A lower bound worked in full for HBOH⁻, (4e, 4o)

The model geometry is planar Cs, with these bond lengths in Å: B–O 1.42; B–H1 1.30; O–H2 0.96. Angles: H1–B–O 102°, H2–O–B 103°. Dihedral: H1–B–O–H2 180°. H is the Coulomb Hamiltonian of 4 electrons in the 4 natural orbitals of a ¹A′ CASSCF/STO-3G solution, with 6 inner orbitals (6 a′) kept full.

Orbitals (Cs labels; main atomic weights):
1 (a″): O 2pπ
2 (a′): σ(B–O); O 2p 61%, B 2p 32%
3 (a′): σ*(B–O); B 2p 58%, O 2p 16%
4 (a″): B 2pπ

With E_pq = Σ_σ a†_pσ a_qσ, and leaving out the constant energy of the nuclei and inner orbitals, H = Σ h_pq E_pq + ½ Σ (pq|rs)(E_pq E_rs − δ_qr E_ps). The integrals below, rounded to whole millihartrees (mEh), define this finite model, whose lower bounds say nothing about the continuum. Those not related to them by permutation symmetry are zero.
h₁₁ = −2105, h₂₂ = −2118, h₃₃ = −950, h₄₄ = −891, h₁₄ = −303, h₂₃ = 437
(11|11) = 778, (22|22) = 704, (33|33) = 607, (44|44) = 552, (11|22) = 639, (11|33) = 526, (11|44) = 404, (22|33) = 603, (22|44) = 450, (33|44) = 508
(12|12) = 45, (13|13) = 25, (14|14) = 77, (23|23) = 139, (24|24) = 12, (34|34) = 40
(11|14) = 146, (11|23) = −164, (12|13) = −22, (12|24) = 4, (12|34) = −23, (13|24) = −10, (13|34) = −3, (14|22) = 69, (14|23) = −81, (14|33) = 7, (14|44) = −50, (22|23) = −122, (23|33) = −22, (23|44) = 47, (24|34) = 6

Enclose its lowest singlet energy E by a trial state and a certificate short enough to check.

Energy bounds are rounded outwards (lower ones down, upper ones up), and floors on eigenvalues and the certificate's constant are rounded down. Gaps come from the printed energies.

The determinant Φ with occupations |2200⟩ has E₀ = 2h₁₁ + 2h₂₂ + (11|11) + (22|22) + 4(11|22) − 2(12|12) = −4498. These orthogonal functions have its spin:
E₃₂E₄₁Φ, with squared norm 4 and coupling to Φ −2(13|24) + 4(14|23) = −304
E₃₂²Φ/2, with coupling to Φ (23|23) = 139, lies −2h₂₂ + 2h₃₃ − (22|22) + (33|33) − 4(11|22) + 4(11|33) + 2(12|12) − 2(13|13) = 1827 above it
E₄₁²Φ/2, with coupling to Φ (14|14) = 77
On Φ and these, H − E₀ has the lower triangle [0; −304, 6876; 139, −278, 1827; 77, −278, 0, 1512]. The coefficients 1, 0.04, −0.07, −0.04 give E ≤ −4498 − 25.1205/1.0129 ≤ −4522.80. Full CI, which is numerically exact, gives E ≤ −4525.401, so the correlation energy E₀ − E is 27.401 mEh.

On 4 electrons, H is a sum over pairs of K = (h + h′)/3 + v, where h and h′ act on the pair's two electrons and v is their repulsion. A singlet has on average 3 singlet and 3 triplet pairs. Each costs at least K's lowest eigenvalue for its spin (the D condition). The normalized pair 11 has 2×(−2105)/3 + 778 = −625.3, and 12 has (−2105 − 2118)/3 + 639 ± 45. Here are K's blocks, as rounded lower triangles, each with a floor on its eigenvalues that was proved by exact elimination.
Singlet 11, 14, 22, 23, 33, 44: [−625.3; 63.6, −517.7; 45.0, 5.7, −708.0; −31.1, −33.0, 33.5, −280.7; 25.0, −4.2, 139.0, 174.9, −26.3; 77.0, −213.5, 12.0, 8.5, 40.0, −42.0] ≥ −752.6
Singlet 12, 13, 24, 34: [−723.7; −40.3, −467.3; −28.0, −104.0, −541.0; −91.0, −97.0, 198.7, −65.7] ≥ −748.6
Triplet 12, 13, 24, 34: [−813.7; 3.7, −517.3; 36.0, 58.0, −565.0; 71.0, 91.0, 186.7, −145.7] ≥ −822.8
Triplet 14, 23: [−671.7; −13.0, −558.7] ≥ −673.2
So E ≥ −3×752.6 − 3×822.8 = −4726.2, a gap of 733% of the correlation energy.

Holes give the Q condition. The full shell has the Fock elements F₁₁ = −2105 + 778 + 2×639 − 45 + 2×526 − 25 + 2×404 − 77 = 1664, F₂₂ = −2118 + 704 + 2×639 − 45 + 2×603 − 139 + 2×450 − 12 = 1774, F₃₃ = −950 + 607 + 2×526 − 25 + 2×603 − 139 + 2×508 − 40 = 2727, F₄₄ = −891 + 552 + 2×404 − 77 + 2×450 − 12 + 2×508 − 40 = 2256, F₁₄ = −56 and F₂₃ = 75, and the energy tr(h + F) = 2357. Its 4 holes have −F for h and the same repulsion, and form 3 singlet and 3 triplet pairs.
Singlet 11, 14, 22, 23, 33, 44: [−331.3; 232.9, −825.7; 45.0, 5.7, −478.7; −31.1, −33.0, −207.9, −758.3; 25.0, −4.2, 139.0, −66.5, −1211.0; 77.0, −44.3, 12.0, 8.5, 40.0, −952.0] ≥ −1243.4
Singlet 12, 13, 24, 34: [−462.0; −211.0, −912.7; 91.7, −104.0, −881.3; −91.0, 22.7, 28.0, −1113.0] ≥ −1132.6
Triplet 12, 13, 24, 34: [−552.0; −167.0, −962.7; −83.7, 58.0, −905.3; 71.0, −28.7, 16.0, −1193.0] ≥ −1203.9
Triplet 14, 23: [−979.7; −13.0, −1036.3] ≥ −1039.2
So E ≥ 2357 − 3×1243.4 − 3×1203.9 = −4984.9, a gap of 1677%.

Subtracting squares first does better. Let γ_pq = ⟨E_pq⟩ and Γ_pq,rs = Σ_στ ⟨a†_pσ a†_qτ a_sτ a_rσ⟩ = Γ_qp,sr = Γ_rs,pq in a real state, so that ⟨H⟩ = Σ h_pq γ_pq + ½ Σ (pr|qs) Γ_pq,rs. ‖B‖² is ⟨B†B⟩ summed over any spin components, P†_pq = a†_p↑a†_q↓ + a†_q↑a†_p↓ (one term if p = q), and σ_pq = a†_p σ a_q with Pauli's matrices.
s₁ = ‖σ₂₄ − 0.61σ₂₁ + 0.43σ₁₂ + 0.09σ₁₃‖² = 1.1163γ₁₁ + 0.5547γ₂₂ + 0.0243γ₃₃ + 3γ₄₄ − 3.66γ₁₄ + 0.2322γ₂₃ − 1.114Γ₁₂,₁₂ − 0.557Γ₁₂,₂₁ − 0.0162Γ₁₃,₁₃ − 0.0081Γ₁₃,₃₁ − 2Γ₂₄,₂₄ − Γ₂₄,₄₂ + 1.5738Γ₁₁,₂₂ + 0.3294Γ₁₁,₂₃ − 0.1548Γ₁₂,₁₃ + 1.22Γ₁₂,₂₄ − 0.0774Γ₁₂,₃₁ + 2.44Γ₁₂,₄₂ − 2.58Γ₁₄,₂₂ − 0.36Γ₁₄,₂₃ − 0.18Γ₁₄,₃₂
s₂ = ‖E₁₄ − 0.9E₂₃ + 0.17E₄₁ − 0.17E₃₂‖² = 0.0289γ₁₁ + 0.0289γ₂₂ + 0.81γ₃₃ + γ₄₄ + 1.0289Γ₁₄,₄₁ + 0.8389Γ₂₃,₃₂ + 0.34Γ₁₁,₄₄ − 0.646Γ₁₂,₄₃ − 1.8578Γ₁₃,₄₂ + 0.306Γ₂₂,₃₃
s₃ = ‖σ₃₃ + 0.76σ₂₂‖² = 1.7328γ₂₂ + 3γ₃₃ − 1.7328Γ₂₂,₂₂ − 1.52Γ₂₃,₂₃ − 3.04Γ₂₃,₃₂ − 3Γ₃₃,₃₃
s₄ = ‖P†₁₁ + 0.33P†₁₄ + 0.05P†₄₄‖² = 1.2203 − 1.1089γ₁₁ − 0.1114γ₄₄ − 0.693γ₁₄ + 0.5Γ₁₁,₁₁ + 0.1089Γ₁₄,₁₄ + 0.1089Γ₁₄,₄₁ + 0.00125Γ₄₄,₄₄ + 0.66Γ₁₁,₁₄ + 0.05Γ₁₁,₄₄ + 0.033Γ₁₄,₄₄
s₅ = ‖P†₁₂ − 0.1P†₁₃ − 0.06P†₃₄‖² = 2.0272 − 1.01γ₁₁ − γ₂₂ − 0.0136γ₃₃ − 0.0036γ₄₄ − 0.012γ₁₄ + 0.2γ₂₃ + Γ₁₂,₁₂ + Γ₁₂,₂₁ + 0.01Γ₁₃,₁₃ + 0.01Γ₁₃,₃₁ + 0.0036Γ₃₄,₃₄ + 0.0036Γ₃₄,₄₃ − 0.2Γ₁₂,₁₃ − 0.2Γ₁₂,₃₁ − 0.12Γ₁₂,₃₄ − 0.12Γ₁₂,₄₃ + 0.012Γ₁₃,₃₄ + 0.012Γ₁₃,₄₃
s₆ = ‖P†₂₂ + 0.31P†₁₁ + 0.09P†₃₃ + 0.03P†₄₄‖² = 1.1051 − 0.0961γ₁₁ − γ₂₂ − 0.0081γ₃₃ − 0.0009γ₄₄ + 0.04805Γ₁₁,₁₁ + 0.5Γ₂₂,₂₂ + 0.00405Γ₃₃,₃₃ + 0.00045Γ₄₄,₄₄ + 0.31Γ₁₁,₂₂ + 0.0279Γ₁₁,₃₃ + 0.0093Γ₁₁,₄₄ + 0.09Γ₂₂,₃₃ + 0.03Γ₂₂,₄₄ + 0.0027Γ₃₃,₄₄
s₇ = ‖E₂₃ + 0.35E₄₄ − 0.09E₄₁ + 0.08E₃₂‖² = 0.0081γ₁₁ + 0.0064γ₂₂ + γ₃₃ + 0.1225γ₄₄ − 0.063γ₁₄ + 0.0081Γ₁₄,₄₁ + 1.0064Γ₂₃,₃₂ + 0.1225Γ₄₄,₄₄ − 0.18Γ₁₂,₄₃ − 0.0144Γ₁₃,₄₂ − 0.063Γ₁₄,₄₄ + 0.16Γ₂₂,₃₃ + 0.756Γ₂₄,₃₄
s₈ = ‖σ₁₃ + 0.93σ₁₂ + 0.59σ₂₁ − 0.12σ₂₄‖² = 1.0443γ₁₁ + 2.5947γ₂₂ + 3γ₃₃ + 0.0432γ₄₄ − 0.4248γ₁₄ + 5.58γ₂₃ − 2.426Γ₁₂,₁₂ − 1.213Γ₁₂,₂₁ − 2Γ₁₃,₁₃ − Γ₁₃,₃₁ − 0.0288Γ₂₄,₂₄ − 0.0144Γ₂₄,₄₂ − 3.2922Γ₁₁,₂₂ − 3.54Γ₁₁,₂₃ − 3.72Γ₁₂,₁₃ + 0.1416Γ₁₂,₂₄ − 1.86Γ₁₂,₃₁ + 0.2832Γ₁₂,₄₂ + 0.6696Γ₁₄,₂₂ + 0.48Γ₁₄,₂₃ + 0.24Γ₁₄,₃₂
s₉ = ‖E₁₃ + 0.47E₄₃ − 0.37E₂₄‖² = 1.2209γ₃₃ + 0.1369γ₄₄ + Γ₁₃,₃₁ + 0.1369Γ₂₄,₄₂ + 0.2209Γ₃₄,₄₃ + 0.94Γ₁₃,₃₄ − 0.74Γ₁₄,₃₂ − 0.3478Γ₂₃,₄₄

In ⟨H⟩ − s₁ − 105s₂ − 51.5s₃ − 262.7s₄ − 102.1s₅ − 296s₆ − 320s₇ − 15s₈ − 81s₉, these coefficients change:
constant: −1.2203×262.7 − 2.0272×102.1 − 1.1051×296 ≥ −854.66
γ₁₁: −2105 − 1.1163×1 − 0.0289×105 + 1.1089×262.7 + 1.01×102.1 + 0.0961×296 − 0.0081×320 − 1.0443×15 ≈ −1704.53
γ₂₂: −2118 − 0.5547×1 − 0.0289×105 − 1.7328×51.5 + 102.1 + 296 − 0.0064×320 − 2.5947×15 ≈ −1853.7
γ₃₃: −950 − 0.0243×1 − 0.81×105 − 3×51.5 + 0.0136×102.1 + 0.0081×296 − 320 − 3×15 − 1.2209×81 ≈ −1649.68
γ₄₄: −891 − 3×1 − 105 + 0.1114×262.7 + 0.0036×102.1 + 0.0009×296 − 0.1225×320 − 0.0432×15 − 0.1369×81 ≈ −1020.04
γ₁₄: −606 + 3.66×1 + 0.693×262.7 + 0.012×102.1 + 0.063×320 + 0.4248×15 ≈ −392.53
γ₂₃: 874 − 0.2322×1 − 0.2×102.1 − 5.58×15 ≈ 769.65
Γ₁₁,₁₁: 389 − 0.5×262.7 − 0.04805×296 ≈ 243.43
Γ₁₂,₁₂: 639 + 1.114×1 − 102.1 + 2.426×15 ≈ 574.4
Γ₁₂,₂₁: 45 + 0.557×1 − 102.1 + 1.213×15 ≈ −38.35
Γ₁₃,₁₃: 526 + 0.0162×1 − 0.01×102.1 + 2×15 ≈ 555
Γ₁₃,₃₁: 25 + 0.0081×1 − 0.01×102.1 + 15 − 81 ≈ −42.01
Γ₁₄,₁₄: 404 − 0.1089×262.7 ≈ 375.39
Γ₁₄,₄₁: 77 − 1.0289×105 − 0.1089×262.7 − 0.0081×320 ≈ −62.23
Γ₂₂,₂₂: 352 + 1.7328×51.5 − 0.5×296 ≈ 293.24
Γ₂₃,₂₃: 603 + 1.52×51.5 = 681.28
Γ₂₃,₃₂: 139 − 0.8389×105 + 3.04×51.5 − 1.0064×320 ≈ −114.57
Γ₂₄,₂₄: 450 + 2×1 + 0.0288×15 ≈ 452.43
Γ₂₄,₄₂: 12 + 1 + 0.0144×15 − 0.1369×81 ≈ 2.13
Γ₃₃,₃₃: 303.5 + 3×51.5 − 0.00405×296 ≈ 456.8
Γ₃₄,₃₄: 508 − 0.0036×102.1 ≈ 507.63
Γ₃₄,₄₃: 40 − 0.0036×102.1 − 0.2209×81 ≈ 21.74
Γ₄₄,₄₄: 276 − 0.00125×262.7 − 0.00045×296 − 0.1225×320 ≈ 236.34
Γ₁₁,₁₄: 292 − 0.66×262.7 ≈ 118.62
Γ₁₁,₂₂: 45 − 1.5738×1 − 0.31×296 + 3.2922×15 ≈ 1.05
Γ₁₁,₂₃: −44 − 0.3294×1 + 3.54×15 ≈ 8.77
Γ₁₁,₃₃: 25 − 0.0279×296 ≈ 16.74
Γ₁₁,₄₄: 77 − 0.34×105 − 0.05×262.7 − 0.0093×296 ≈ 25.41
Γ₁₂,₁₃: −328 + 0.1548×1 + 0.2×102.1 + 3.72×15 ≈ −251.63
Γ₁₂,₂₄: 8 − 1.22×1 − 0.1416×15 ≈ 4.66
Γ₁₂,₃₁: −44 + 0.0774×1 + 0.2×102.1 + 1.86×15 ≈ 4.4
Γ₁₂,₃₄: −20 + 0.12×102.1 ≈ −7.75
Γ₁₂,₄₂: 138 − 2.44×1 − 0.2832×15 ≈ 131.31
Γ₁₂,₄₃: −162 + 0.646×105 + 0.12×102.1 + 0.18×320 ≈ −24.32
Γ₁₃,₃₄: −6 − 0.012×102.1 − 0.94×81 ≈ −83.37
Γ₁₃,₄₂: −162 + 1.8578×105 + 0.0144×320 ≈ 37.68
Γ₁₃,₄₃: 14 − 0.012×102.1 ≈ 12.77
Γ₁₄,₂₂: 8 + 2.58×1 − 0.6696×15 ≈ 0.54
Γ₁₄,₂₃: −46 + 0.36×1 − 0.48×15 = −52.84
Γ₁₄,₃₂: −20 + 0.18×1 − 0.24×15 + 0.74×81 = 36.52
Γ₁₄,₄₄: −100 − 0.033×262.7 + 0.063×320 ≈ −88.51
Γ₂₂,₃₃: 139 − 0.306×105 − 0.09×296 − 0.16×320 = 29.03
Γ₂₂,₄₄: 12 − 0.03×296 = 3.12
Γ₂₃,₄₄: 12 + 0.3478×81 ≈ 40.17
Γ₂₄,₃₄: 94 − 0.756×320 = −147.92
Γ₃₃,₄₄: 40 − 0.0027×296 ≈ 39.2
Sharing each, unrounded, among its equal moments gives new integrals, and a new K.
Singlet 11, 14, 22, 23, 33, 44: [−649.50; −8.65, −595.03; 1.05, 0.38, −649.32; 6.20, −8.16, 8.87, −601.09; 16.74, −4.24, 29.03, 150.30, −186.18; 25.41, −155.11, 3.12, 28.41, 39.20, −207.35] ≥ −651.51
Singlet 12, 13, 24, 34: [−650.02; 4.66, −605.09; 2.56, −4.16, −503.35; −16.03, −100.72, 60.31, −360.53] ≥ −651.44
Triplet 12, 13, 24, 34: [−573.32; 0.26, −521.06; 2.09, −41.84, −507.61; 8.29, 17.35, 48.31, −404.01] ≥ −573.81
Triplet 14, 23: [−470.56; −44.68, −371.94] ≥ −487.80
So E ≥ −854.66 − 3×651.51 − 3×573.81 = −4530.62, a gap of 19%, and with the short trial state −4530.62 ≤ E ≤ −4522.80.

What each square buys, with the weights optimized afresh each time:
square | E ≥ with those up to it | E ≥ with all but it
s₁ | −4702.1 | −4530.6
s₂ | −4689.8 | −4552.6
s₃ | −4684.2 | −4599.4
s₄ | −4627.1 | −4642.9
s₅ | −4597.7 | −4604.2
s₆ | −4566.9 | −4593.6
s₇ | −4557.1 | −4562.1
s₈ | −4536.9 | −4557.1
s₉ | −4530.1 | −4536.9

A semidefinite program over all squares of aa, a†a† and a†a (DQG) certifies −4525.641 (a gap of 0.88%, in 0.02 s). Adding T1 and T2′, the sums of two squares of cubic operators whose three-electron terms cancel, gives −4525.404 (a gap of 0.011%, in 0.05 s).